Weighted Anderson clusters for the spin-(½, 1) Heisenberg zigzag ladder with unequal legs

Each cell n ∈ ℤ has spins aₙ and bₙ of lengths ½ and 1 (ħ = 1), and

H = Σₙ [aₙ·bₙ + bₙ·aₙ₊₁ + 0.75 aₙ·aₙ₊₁ − 0.25 bₙ·bₙ₊₁].

Bound the ground-state energy per cell, e, by sharing each coupling among its copies in a finite cluster, equally and then optimally.

Gaps come from the printed, rounded bounds.

If the translates of K add up to H, then e is at least K's lowest level. All bounds are verified and rounded outwards. On the consecutive sites a₁, b₁, a₂, b₂ (written a₁…b₂), equal shares give

K = (1/2) (a₁·b₁ + a₂·b₂) + b₁·a₂ + (3/4) a₁·a₂ − (1/4) b₁·b₂.

For total spin 1, with a₁ + b₁ and a₁ + b₁ + a₂ of lengths (½, 0), (½, 1), (3/2, 1) or (3/2, 2), the matrix is [[−21/16, 5√2/12, −1/6, 0], [5√2/12, −5/16, √2/8, −√10/24], [−1/6, √2/8, −9/16, √5/6], [0, −√10/24, √5/6, 15/16]]. The sectors of K begin at −0.5625 for total spin 0 (2 multiplets), −1.6402 for 1 (4), −1.347 for 2 (3) and 0.9375 for 3 (1). So e ≥ −1.641.

The lowest multiplet has ⟨a₁·b₁⟩ = −0.92 and ⟨a₂·b₂⟩ = −0.62. To first order, moving part of a positive coupling to a copy with a higher mean raises the level. Optimizing and rounding gives

K = 0.3 a₁·b₁ + 0.7 a₂·b₂ + b₁·a₂ + 0.75 a₁·a₂ − 0.25 b₁·b₂.

For total spin 1, with a₁ + b₁ and a₁ + b₁ + a₂ of lengths (½, 0), (½, 1), (3/2, 1) or (3/2, 2), the matrix is [[−89/80, 31√2/60, −1/6, 0], [31√2/60, −17/80, √2/8, −√10/24], [−1/6, √2/8, −49/80, 13√5/60], [0, −√10/24, 13√5/60, 11/16]]. The sectors of K begin at −0.5625 for total spin 0, −1.592 for 1, −1.566 for 2 and 0.9375 for 3. So e ≥ −1.592. This cluster's −1.589 in the table below uses the shares before rounding.

Matrix-product states of bond dimension χ give e ≤ −1.526 (χ = 2), −1.5320 (χ = 4) and −1.5327 (χ = 8 to 48). For 9 of the 15 clusters tried, picked by their results, the table has the lower bound with equal shares, that level's total spin, and the bound with optimized shares. A gap is the distance to −1.5327 as a fraction of |e| ≈ 1.5327.

cluster | spins | states | equal shares | total spin | gap | optimized | gap | time
a₁…b₂ | 4 | 36 | −1.641 | 1 | 7.1% | −1.589 | 3.7% | 0.01 s
b₁…b₃ | 5 | 108 | −1.611 | 2 | 5.1% | −1.573 | 2.6% | 0.02 s
a₁…b₃ | 6 | 216 | −1.618 | 3/2 | 5.6% | −1.559 | 1.7% | 0.08 s
a₁…a₄ | 7 | 432 | −1.648 | 1 | 7.5% | −1.550 | 1.1% | 0.1 s
a₁…b₄ | 8 | 1296 | −1.598 | 2 | 4.3% | −1.544 | 0.74% | 0.4 s
a₁…a₅ | 9 | 2592 | −1.620 | 3/2 | 5.7% | −1.5402 | 0.49% | 0.5 s
b₁…b₅ | 9 | 3888 | −1.563 | 3 | 2.0% | −1.5424 | 0.63% | 2 s
a₁…b₅ | 10 | 7776 | −1.584 | 5/2 | 3.3% | −1.5385 | 0.38% | 3 s
a₁…a₆ | 11 | 15552 | −1.603 | 2 | 4.6% | −1.53741 | 0.31% | 6 s

So −1.53741 ≤ e ≤ −1.5327. The lower bound comes from the row a₁…a₆, by a separate certificate that is not printed. Optimized, a₁…b₃ already beats the −1.563 of nine spins with equal shares. On a₁…a₅ optimizing gains 0.0798. With the rest kept equal, reweighting aₙ·bₙ and bₙ·aₙ₊₁ alone recovers 98% of the unrounded gain; aₙ·aₙ₊₁ alone, 7%; bₙ·bₙ₊₁ alone, 2% (separate gains need not add up).

On a₁…a₆, the rounded shares below, listed from left to right, prove e ≥ −1.546. This cluster's −1.53741 in the table above uses the shares before rounding. At the optimum, some state of the lowest level gives all copies of a term one mean. The means are uncertified.

term | copies' means at equal shares | new shares | common mean at the optimum | trial state
aₙ·bₙ | −0.97, −0.70, −0.72, −0.73, −0.73 | 0.03, 0.31, 0.24, 0.18, 0.24 | −0.728 | −0.726
bₙ·aₙ₊₁ | −0.73, −0.73, −0.72, −0.70, −0.97 | 0.25, 0.17, 0.25, 0.3, 0.03 | −0.728 | −0.726
aₙ·aₙ₊₁ | 0.22, 0.17, 0.17, 0.17, 0.22 | 0.1, 0.12, 0.31, 0.12, 0.1 | 0.178 | 0.174
bₙ·bₙ₊₁ | 0.77, 0.84, 0.84, 0.77 | 0.01, −0.14, −0.13, 0.01 | 0.860 | 0.843

Periodic rings have the uncertified energies per cell −1.5340 for 4 cells (inside [−1.53741, −1.5327]), −1.5331 for 5 (inside) and −1.5329 for 6 (inside).

With coupling J on bₙ·bₙ₊₁, the cluster a₁…b₂ has these rounded best shares. The upper bounds use χ ≤ 16.

J | equal-share bound | shares of aₙ·bₙ | e ≥ | e ≤
−0.125 | −1.536 | 0.3, 0.7 | −1.476 | −1.428
−0.375 | −1.753 | 0.3, 0.7 | −1.712 | −1.639
−0.5 | −1.868 | 0.3, 0.7 | −1.833 | −1.748
−0.75 | −2.106 | 0.3, 0.7 | −2.079 | −1.970